Weighted clusters for a compass–Heisenberg-type model on a bond-depleted body-centred cubic lattice, K = (1, 1), J = 1

Spins 1/2 with Pauli matrices σ = (X, Y, Z) sit on an infinite body-centred cubic lattice with 1/2 of its bonds removed. Its 3D cell has four sites (A1, A2, B1, B2), and B2(1,1,1) is B2 shifted by (1,1,1) cells. Each cell's eight bonds form two symmetry classes:
class 1, K₁ = 1: x-bonds A1–B2, A2–B1; y-bonds A1–B2(1,1,1), A2–B1(0,1,0) (making chains)
class 2, K₂ = 1: z-bonds A1–A2, A1–A2(1,0,0), A1–A2(0,−1,0), A1–A2(0,−1,−1) (making a connected net)
H = Σ K σᵞᵢσᵞⱼ + J Σ σᵢ·σⱼ counts each bond once, with J = 1. Here γ is the bond's own axis. Bound the ground-state energy per site, e.

Bounds are rounded outwards (lower ones down, upper ones up). Unless stated otherwise, gaps and percentages come from the printed numbers.

Let k₁, k₂ be the means of ⟨σᵞσᵞ⟩ over each class and c₁, c₂ those of ⟨σ·σ⟩ over each class. Then e = k₁ + k₂ + c₁ + c₂. A symmetry that permutes the bonds' axes permutes X, Y and Z with them, by a rotation that includes time reversal if the permutation is odd. One bond is diagonal in Bell states, with levels −4, 0, 2, 2. Term by term, e ≥ −2 × 4 = −8.0000.

Any state bounds e from above. These repeat a unit along the given cell vectors, perhaps with commuting or disjoint gates on top, so that interval arithmetic can evaluate them on the infinite lattice.
optimized unit | repeated by | e ≤
four unentangled spins | (1,0,0) (0,1,0) (0,0,1) | −3 + 10⁻⁶
four spins with 8 commuting gates exp(−iθSᶻSᶻ), one a bond, in local axes | (1,0,0) (0,1,0) (0,0,1) | −3.5332
one 16-site cluster | (1,2,0) (1,0,0) (0,1,2) | −3.3859
one 16-site cluster joined by three 4-site and one 3-site gate | (1,2,2) (1,2,0) (1,0,0) | −3.5383

For Anderson's cluster bound, spread one cell's total couplings, 4 for k₁, 4 for k₂, 4 for c₁ and 4 for c₂, over the matching terms in a cluster, to make an operator W. Averaged over its symmetry copies, ⟨W⟩ = 4e in the ground state, so e ≥ λ/4 for its lowest eigenvalue λ. The weights can be tuned, and other terms added with weights that cancel over equivalent places, since neither changes that average. These are five of 46 clusters tried with tuned weights, each the best trade-off of bound and simplicity in its size range, except V, picked as a weaker contrast:
I, A1 with four of its six neighbours: A1, A2, A2(0,−1,0), B2, B2(1,1,1)
II, A1 with its six neighbours: A1, A2, A2(0,−1,0), A2(1,0,0), A2(0,−1,−1), B2, B2(1,1,1)
III, a class-1 bond with its six neighbours and one further site: A1, B2, A2(0,−1,−1), A1(−1,−1,−1), A2(0,−1,0), A2, B2(1,1,1), A2(1,0,0), B1
IV, a class-1 bond with its six neighbours and three further sites: A1, B2, A2(0,−1,−1), A1(−1,−1,−1), A2(0,−1,0), A2, B2(1,1,1), A2(1,0,0), B1, A1(1,1,1), B1(0,−1,−1)
V, A1 with its six neighbours and four further sites: A1, A2, A2(0,−1,0), A2(1,0,0), A2(0,−1,−1), B2, B2(1,1,1), A1(1,1,1), A1(−1,−1,−1), B1(1,0,0), B1(0,0,−1)

The table has certified lower bounds on e, with the number of free weights in brackets. The gap is from a row's best bound to the best trial state's energy, relative to that energy's magnitude, 3.5383.
cluster | sites | bonds by class | equal weights | tuned weights | added pair terms | added four-site terms | gap | seconds
I | 5 | 2+2 | −4.1353 | none free | none free | none free | 17% | <0.1
II | 7 | 2+4 | −3.9329 | −3.9329 (2) | −3.9315 (5) | none free | 11% | 0.2
III | 9 | 5+5 | −4.2128 | −3.8190 (16) | −3.7392 (66) | not run | 5.7% | 7
IV | 11 | 7+6 | −4.2951 | −3.7778 (22) | −3.7178 (106)* | not run | 5.1% | 47
V | 11 | 6+6 | −4.2916 | −3.7987 (8) | −3.7220 (26) | not run | 5.2% | 10
A * marks a search that stopped early. On IV, tuned weights close 68% of the gap from −4.2951 and added pair terms 7.9%.

Number the sites of V from 1 to 11. Each row's terms share its weight evenly.
for | terms | equal weight | mean in a ground state of that W | tuned weight
k₁ | 1–6, 1–7 | 4/3 | −0.302 | 2.3
k₁ | 4–10, 5–11 | 4/3 | −0.743 | 1.2
k₁ | 6–9, 7–8 | 4/3 | −0.777 | 0.5
k₂ | 1–2, 1–3 | 4/3 | −0.724 | 0.2
k₂ | 1–4, 1–5 | 4/3 | −0.468 | 4.1
k₂ | 4–8, 5–9 | 4/3 | −0.495 | −0.3
c₁ | 1–6, 1–7 | 4/3 | −1.035 | 3.6
c₁ | 4–10, 5–11 | 4/3 | −2.335 | 0.1
c₁ | 6–9, 7–8 | 4/3 | −2.409 | 0.3
c₂ | 1–2, 1–3 | 4/3 | −1.470 | 2.1
c₂ | 1–4, 1–5 | 4/3 | −0.917 | 1.7
c₂ | 4–8, 5–9 | 4/3 | −1.200 | 0.2
Equal weights let c₁ be −2.409 on 6–9 but −1.035 on the equivalent 1–6. Tuning gives these two terms the weights 0.15 and 1.8, and both means become −1.571 in a mixture of the tuned W's lowest states. With these rounded weights, interval Cholesky factorization proves W ≥ −15.1972, so e ≥ −3.7993. The table's −3.7987 comes from a separate certificate, with the weights tuned to seven decimals.

That optimum still tells apart operators that the lattice makes equivalent. Added terms equalize the sets (a), (b) and (c) in turn, each the best of up to four tried, using four of the 18 further free weights.
set | added terms | mean just before its turn | weight
(a) | Z₁Z₈, Z₁Z₉ | 0.567 | −0.7
(a) | Z₂Z₃ | 0.820 | 0.7
(b) | Z₁Z₆, Z₁Z₇ | −0.715 | 1.4
(b) | Z₄Z₁₀, Z₅Z₁₁ | −0.782 | −1.4
(b) | Z₇Z₈, Z₆Z₉ | −0.723 | 0
(c) | Z₁Z₁₀, Z₁Z₁₁ | 0.505 | −1.1
(c) | Z₂Z₇, Z₃Z₆ | 0.604 | 1.1
The twelve earlier weights are now 3.4, 0, 0.6, 3, 1.5, −0.5, 3.3, 0.5, 0.2, 1.8, 2.2, 0. With this rounding, W ≥ −14.9205, so e ≥ −3.7302, a gain of 0.0691. With unrounded weights, the three steps bring 75%, 7% and 18% of the gain. The table's −3.7220 comes from a separate certificate, with all 26 free weights tuned to seven decimals.

The best lower bound is the table's entry for IV with added pair terms, whose certificate isn't printed. So −3.7178 ≤ e ≤ −3.5383, which is 0.5383 to 0.7178 below the unentangled state's −3. Diagonalizing 16 sites with periods (1,2,1) (1,0,1) (1,0,−1) gives an uncertified −3.6431.
uncertified mean | optimum of cluster IV | best trial state | difference × coefficient in e
k₁ | −0.4339 | −0.2838 | 0.1501
k₂ | −0.6026 | −0.8024 | −0.1998
c₁ | −1.5551 | −1.4570 | 0.0981
c₂ | −1.1249 | −0.9952 | 0.1297
The last column adds up to 0.1781, which differs from cluster IV's gap of 0.1795 as its optimum's means are only approximate.

Retuning cluster IV, without added terms, at other values of J gives these bounds, beside its uncertified means:
J | e ≥ | k₁ | k₂ | c₁ | c₂
0.25 | −1.7964 | −0.37 | −0.79 | −1.53 | −1.04
0.5 | −2.4483 | −0.38 | −0.75 | −1.54 | −1.09
0.75 | −3.1103 | −0.40 | −0.72 | −1.54 | −1.12
1.25 | −4.4489 | −0.42 | −0.67 | −1.55 | −1.14
1.5 | −5.1224 | −0.43 | −0.65 | −1.55 | −1.14
2 | −6.4744 | −0.44 | −0.62 | −1.56 | −1.15
Used as a trial state at another J, the original ground state has energy e + (c₁ + c₂)(J − 1), which can't be below that row's bound. Since e ≤ −3.5383, J = 2 gives c₁ + c₂ ≥ (−6.4744 + 3.5383)/1 ≥ −2.937 and J = 0.25 gives c₁ + c₂ ≤ (−1.7964 + 3.5383)/(−0.75) ≤ −2.322.